A ground-state bootstrap for a spin-½ chain with XXZ, ZXX, ZZ and Z terms

Each site n ∈ ℤ has a spin ½, with Pauli matrices Xₙ, Yₙ, Zₙ, and

H = Σₙ [−XₙXₙ₊₁Zₙ₊₂ − ZₙXₙ₊₁Xₙ₊₂ − 2 ZₙZₙ₊₁ + 0.75 Zₙ].

Without a trial state, bound ⟨ZₙXₙ₊₁Xₙ₊₂⟩ and the energy per site, e, in every translation-invariant ground state.

Bounds are rounded outwards (lower ones down, upper ones up). Widths and percentages come from the printed bounds.

A ground state is stationary and no local operator A can lower its energy, so ⟨[H, A]⟩ = 0 and ⟨A†[H, A]⟩ ≥ 0. Here

[H, Xₙ] = 2i(0.75Yₙ − 2Zₙ₋₁Yₙ − 2YₙZₙ₊₁ − Xₙ₋₂Xₙ₋₁Yₙ − YₙXₙ₊₁Xₙ₊₂),
[H, Yₙ] = 2i(−0.75Xₙ + 2Zₙ₋₁Xₙ + 2XₙZₙ₊₁ + Xₙ₋₂Xₙ₋₁Xₙ − Zₙ₋₂Xₙ₋₁Zₙ − Xₙ₋₁ZₙZₙ₊₁ − Zₙ₋₁ZₙXₙ₊₁ + XₙXₙ₊₁Xₙ₊₂ − ZₙXₙ₊₁Zₙ₊₂),
[H, Zₙ] = 2i(Zₙ₋₂Xₙ₋₁Yₙ + Xₙ₋₁YₙZₙ₊₁ + Zₙ₋₁YₙXₙ₊₁ + YₙXₙ₊₁Zₙ₊₂).

A semidefinite program over locally translation-invariant density matrices on four spins gives only ⟨ZₙXₙ₊₁Xₙ₊₂⟩ ≥ −0.708. Each line adds one equation, or the real part of one inequality, rescaled and with its strings translated to the origin. It was picked for its gain and brevity, from up to 12 violated ones tried at that step. Its value at the previous optimum and the program's new bound follow. Any last steps that gained almost nothing are left out.
- A = X₂ − Z₁X₂ + 2iZ₁Y₂: ⟨21Z₁ + 8X₁X₂ + 51Z₁Z₂ − 16Z₁Z₃ + 12X₁X₂Z₃ + 32Z₁X₂X₃ − 8Z₁Z₂Z₃ − 8Z₁X₃X₄ + 8Z₁X₂X₃Z₄ − 4Z₁Z₂X₃X₄⟩ ≥ 22 (was −22.63), and now ⟨ZₙXₙ₊₁Xₙ₊₂⟩ ≥ −0.505.
- A = Y₁X₂: ⟨3X₁X₂ − 3Y₁Y₂ + 4Z₁Z₂ − 4X₁X₃ + 4Z₁Z₃ + 8Y₁Y₂Z₃ − 8Z₁X₂X₃ − 4X₁X₂X₃X₄ + 4Y₁Y₂X₃X₄ + 4Z₁X₂Z₃X₄⟩ = 0 (was 3.84), and now ⟨ZₙXₙ₊₁Xₙ₊₂⟩ ≥ −0.489.

Starting afresh from ⟨ZₙXₙ₊₁Xₙ₊₂⟩ ≤ 0.708:
- A = X₁ + iY₁Z₂: ⟨4Z₁Z₂ − 2Z₁Z₃ + 2X₁X₂Z₃ + Z₁X₂X₃ − X₁X₂Z₄⟩ ≥ 2 (was 0.65), and still ⟨ZₙXₙ₊₁Xₙ₊₂⟩ ≤ 0.708.
- A = Y₁X₂: ⟨3X₁X₂ − 3Y₁Y₂ + 4Z₁Z₂ − 4X₁X₃ + 4Z₁Z₃ + 8Y₁Y₂Z₃ − 8Z₁X₂X₃ − 4X₁X₂X₃X₄ + 4Y₁Y₂X₃X₄ + 4Z₁X₂Z₃X₄⟩ = 0 (was −7.47), and now ⟨ZₙXₙ₊₁Xₙ₊₂⟩ ≤ 0.666.
- A = X₁Y₂: ⟨3X₁X₂ − 3Y₁Y₂ + 4Z₁Z₂ − 4X₁X₃ + 4Z₁Z₃ − 8X₁X₂Z₃ + 8Z₁Y₂Y₃ − 4X₁X₂X₃X₄ + 4X₁X₂Y₃Y₄ + 4X₁Z₂X₃Z₄⟩ = 0 (was −2.80), and now ⟨ZₙXₙ₊₁Xₙ₊₂⟩ ≤ 0.658.

Starting afresh from e ≤ 2.224:
- A = Y₂ − iZ₁X₂: ⟨4Z₁Z₂ − 2Z₁Z₃ + 2X₁X₂Z₃ + Y₁Y₂Z₃ + 3Z₁X₂X₃ + Z₁Y₂Y₃ − Z₁X₃X₄⟩ ≥ 2 (was −6.14), and now e ≤ 0.345.
- A = X₁Y₂ + Y₁X₂: ⟨3Z₁ − 4Z₁Z₂ − 4Z₁Z₃ − 3X₁X₂Z₃ + Y₁Y₂Z₃ − 3Z₁X₂X₃ + Z₁Y₂Y₃ − X₁X₂Z₄ − Z₁X₃X₄⟩ ≤ 0 (was 5.10), and now e ≤ −0.066.
- A = 2X₁ + X₂ + 2iY₁Z₂: ⟨3Z₁ + 32X₁X₂ + 32Y₁Y₂ − 144Z₁Z₂ + 64Z₁Z₃ − 68X₁X₂Z₃ − 16X₁Z₂X₃ − 36Z₁X₂X₃ + 32X₁X₂Z₄⟩ ≤ −64 (was 31.79), and now e ≤ −0.423.

The state may be averaged over complex conjugation and over the Pauli strings that commute with H, which settles many equations. With the remaining ones that fit the window (for single strings A within it), and the inequalities of all A on k adjacent spins, the bounds are as follows. Widths are those of e, relative to the estimate |e| ≈ 3.06855 from the trial state below.

spins | k | equations | ⟨ZₙXₙ₊₁Xₙ₊₂⟩ | e | width / |e| | time
3 | 1 | 0 | −0.983 to 1 | −3.225 to 0.158 | 110% | 0.08 s
4 | 2 | 2 | −0.293 to 0.636 | −3.135 to −0.676 | 80% | 0.08 s
5 | 3 | 10 | 0.205 to 0.438 | −3.069 to −1.429 | 53% | 0.5 s
6 | 3 | 46 | 0.227 to 0.415 | −3.069 to −1.575 | 49% | 6 s

A matrix-product state of bond dimension 16 has ⟨ZₙXₙ₊₁Xₙ₊₂⟩ = 0.2840 and proves e ≤ −3.06855. On six spins:

conditions | ⟨ZₙXₙ₊₁Xₙ₊₂⟩
equations only | −0.530 to 0.513
equations, k = 1 | −0.338 to 0.513
equations, k = 2 | −0.009 to 0.470
equations, k = 3 | 0.227 to 0.415
e ≤ −3.06855 only | 0.2796 to 0.2892
equations, k = 3, e ≤ −3.06855 | 0.28399 to 0.28446

The interval from commutators, of width 0.188, is 20 times wider than the one from the trial energy, of width 0.0096. Without a trial state, the best bounds are 0.227 ≤ ⟨ZₙXₙ₊₁Xₙ₊₂⟩ ≤ 0.415 and −3.069 ≤ e ≤ −1.575. They come from the first table's row for six spins. The programs' certificates are not printed.